SU(4) electrons at fillings 1/2, 9/10 and 7/3 of graphene's N = 1 Landau level, with bare Coulomb repulsion

Electrons with four degenerate flavours on the infinite plane are confined to graphene's N = 1 Landau level, with ν particles per flux quantum. Lengths are in magnetic lengths ℓ, and energies in e²/ℓ. The pair potential is v(r) = 1/r, with transform v̂(k) = 2π/k. The level's form factor is F = 1 − (1/4)x, with x = k². We bound ε, the least interaction energy per particle less the uniform mean field, over all flavour states, in this projected model.

Bounds are rounded outwards: lower ones down, and upper ones (the trial states' energies) up. Gaps and percentages come from the printed numbers.

The guiding centres Rⱼ have a structure factor s = ⟨|Σⱼ exp(ik·Rⱼ)|²⟩/N ≥ 0, averaged over angles and without the mean density's peak. Write x = k² and [f] = ∫s f exp(−x/2) dx. A particle has on average aₘ = 2ν − 2(−1)ᵐ + [Lₘ] ≥ 0 partners of relative angular momentum m, with Laguerre's Lₘ(x). Swapping a pair's flavours gives −(−1)ᵐ, so the SU(4) generators' structure factor, also nonnegative, has moments [Lₘ]′ = 15/2 − (5/4)aₘ for even m and −15/2 + (3/4)aₘ for odd m. Pairs of holes can't be negative in number either, so aₘ ≥ 20 − 40/ν for odd m and 12 − 24/ν for even m. With U = (1 − (1/4)x)²/(2√x), ε = ε₀ + [U]/2, where ε₀ = −½∫U exp(−x/2) dx = −0.43083, rounded down. Since s ≥ 0, any W ≤ U has [W] ≤ [U], and any Y ≥ 0 has [Y] ≥ 0. A certificate is a W whose moment the constraints bound from below. Interval arithmetic proves each inequality for all x > 0.

ν = 1/2. No short certificate was found that gains much.

ν = 9/10. No short certificate was found that gains much.

ν = 7/3. No short certificate was found that gains much.

Upper bounds come from Hartree–Fock states with full flavours and one partly filled. Uniform occupation f of a flavour gives its particles fε₀. One crystal with nearly the same aₘ as another is left out.

State | ν = 1/2 | ν = 9/10 | ν = 7/3
uniform occupation | −0.215 | −0.3877 | −0.3897
stripes | −0.350 (period 4.1) | −0.4047 (period 6.6) | −0.4141 (period 4.3)
triangular Wigner crystal | −0.361 | −0.4088 (of holes) | −0.4187
triangular crystal of 2-particle bubbles | −0.352 | – | −0.4123
triangular crystal of 3-particle bubbles | −0.334 | – | −0.4051

Optimized lower bounds follow, first from the pair constraints up to a given m, and last with one group of them left out.

Constraints | ν = 1/2 | ν = 9/10 | ν = 7/3 | Time
s ≥ 0 alone | −0.431 | −0.4309 | −0.4309 | –
m ≤ 1 | −0.431 | −0.4309 | −0.4309 | 0.06 s
m ≤ 3 | −0.431 | −0.4309 | −0.4309 | 0.06 s
m ≤ 5 | −0.431 | −0.4309 | −0.4309 | 0.1 s
m ≤ 7 | −0.431 | −0.4309 | −0.4309 | 0.2 s
m ≤ 11 | −0.430 | −0.4309 | −0.4309 | 0.3 s
m ≤ 15 | −0.430 | −0.4309 | −0.4309 | 0.4 s
m ≤ 19 | −0.429 | −0.4309 | −0.4309 | 0.2 s
m ≤ 19 without aₘ ≥ 0 | −0.431 | −0.4309 | −0.4309 | –
m ≤ 19 without the flavour channel | −0.429 | −0.4309 | −0.4309 | –
m ≤ 19 without hole pairs | – | – | −0.4309 | –

With gaps relative to the best trial energy:
At ν = 1/2, −0.429 ≤ ε ≤ −0.361 (19%); at maximal polarization, the pair constraints of the one partly filled flavour give ε ≥ −0.427.
At ν = 9/10, −0.4309 ≤ ε ≤ −0.4088 (5.4%); at maximal polarization, the pair constraints of the one partly filled flavour give ε ≥ −0.4095.
At ν = 7/3, −0.4309 ≤ ε ≤ −0.4187 (2.9%); at maximal polarization, the pair constraints of the one partly filled flavour give ε ≥ −0.4249.

The first amplitudes at the relaxations' optima are uncertified, and 0 means under 0.0005. They're left out for ν = 9/10 and ν = 7/3.

m | 0 | 1 | 2 | 3 | 4 | 5 | 6 | 7
pseudopotential Vₘ | 0.706 | 0.492 | 0.376 | 0.293 | 0.252 | 0.225 | 0.205 | 0.189
ν = 1/2: aₘ with pair constraints | 0 | 0.09 | 0 | 4.60 | 1.37 | 0 | 0 | 0
in the best trial state | 0 | 1.17 | 0 | 2.57 | 0 | 1.99 | 0 | 1.50